The head of the 1 ← 0 band of ⁷⁸Se¹H⁻

For the ¹Σ⁺ state of ⁷⁸Se¹H⁻, let ρ = r/(1.477 Å) > 0 be the scaled bond length and z = 1 − 1/ρ. At rotational quantum number J, in cm⁻¹,

H_J = 7.767(−d²/dρ² + J(J + 1)/ρ²) + V, V = 181000z² − 89000z³ − 180000z⁴ − 126000z⁵ + 860000z⁶.

The constant B = 7.767 belongs to the reduced mass 0.99496 u. V was fitted to CCSD(T)/def2-TZVPPD energies from 1.19 to 2.07 Å (rms error 9 cm⁻¹ about its unrounded minimum) and made to keep a single well outside that range; the rounded numbers define H_J.

Its eigenvalues are E(v, J), v = 0, 1, …. The R branch has lines R(J) = E(1, J + 1) − E(0, J). Find a J at which they stop rising and turn back, and prove it. All claims are about this model, not about experiment.

Bounds, including derived ones, are rounded outwards (lower ones down, upper ones up). Widths come from the rounded bounds, not all of which are printed.

An uncertified grid solution has rotational constants B₀ = 7.6515 and B₁ = 7.4193. With m = J + 1 the lines are then near 2273.50 + 15.0708m − 0.2322m², highest at J ≈ 31.45. The centrifugal term −4Dm³, with D = 7.767²/181000 = 0.000333, moves this to 25.4, and the grid's own lines peak at J = 25. A proof needs opposite signs for

R(25) − R(24) = E(1, 26) − E(1, 25) − E(0, 25) + E(0, 24),
R(26) − R(25) = E(1, 27) − E(1, 26) − E(0, 26) + E(0, 25).

Upper bounds alone decide neither. Sharp lower bounds up to v = 1 need a rough one on v = 2. Sturm's theorem gives V ≥ 122000(z + 0.01)² − 39 on z < 1. This Kratzer potential has the exact levels 122000·1.01²·(1 − g/n²) − 39, with g = 122000/7.767 = 15707.4804 and n = v + ½ + √(g + (J + ½)²). Hence E(2, 24) ≥ 9100 (n = 130.201724), E(2, 25) ≥ 9446 (n = 130.397343), E(2, 26) ≥ 9803 (n = 130.600470) and E(2, 27) ≥ 10172 (n = 130.811069).

At J = 26, the 2 functions ρ^(147.2 + k) exp(−140ρ), k = 0, 1, have Ritz values θ = 6382.98, 8493.86, rounded up. The residuals (H − θᵢ)φᵢ of the Ritz vectors have the Gram matrix

G ≈ [2952, −2515; −2515, 10150].

The distances to 9803 are d = 3420, 1309. Lehmann's lower bounds are the eigenvalues of the matrix form of Temple's formula,

θᵢδᵢⱼ − Gᵢⱼ/√(dᵢdⱼ) ≈ [6382.12, 1.19; 1.19, 8486.10],

namely E(0, 26) ≥ 6382.11 and E(1, 26) ≥ 8486.10.

The table's first two rows take their upper bounds from ρ^147.2 to ρ^148.2, times exp(−140ρ), and each later row adds one power at either end. Widths of enclosures are relative to 2B = 15.534, the spacing of lines near the band's origin. Bounds that are not printed are kept to 6 decimals. Lehmann's times leave out optimizing the Kratzer potential and the exponents.

lower bounds | width of E(0, 26) | width of E(1, 26) | R(25) − R(24) | R(26) − R(25) | time
Kratzer | 1100% | 3000% | [−638, 641] | [−634, 639] | 200 ms
Lehmann, 2 functions | 5.6% | 50% | [−10, 11] | [−11, 11] | 20 ms
Lehmann, 4 functions | 0.057% | 39% | [−6, 7] | [−6, 7] | 30 ms
Lehmann, 6 functions | 0.0025% | 0.042% | [0.586, 0.607] | [−0.085, −0.073] | 30 ms
Lehmann, 8 functions | 6.4×10⁻⁵% | 0.017% | [0.5911, 0.5964] | [−0.0833, −0.0776] | 30 ms
Lehmann, 10 functions | 6.4×10⁻⁶% | 0.00014% | [0.593801, 0.593855] | [−0.080344, −0.080307] | 50 ms

Both signs are first decided with 6 functions. The last row gives

J | E(0, J) | E(1, J + 1) | R(J)
24 | [5645.582818, 5645.582820] | [8129.641782, 8129.641811] | [2484.058962, 2484.058993]
25 | [6007.673630, 6007.673632] | [8492.326426, 8492.326447] | [2484.652794, 2484.652817]
26 | [6382.538887, 6382.538888] | [8867.111361, 8867.111374] | [2484.572473, 2484.572487]

So the R branch of ⁷⁸Se¹H⁻ turns back at J = 25, about 211 cm⁻¹ above the band's origin. The rigid estimate 31.45 is 6 lines too late, and the corrected one, 25.4, names the right line.

Gaps and ratios use the printed bounds unless stated. Intermediate decimals and uncertified values are each rounded from full precision, but the formula for the lines and both estimates of J use the printed constants.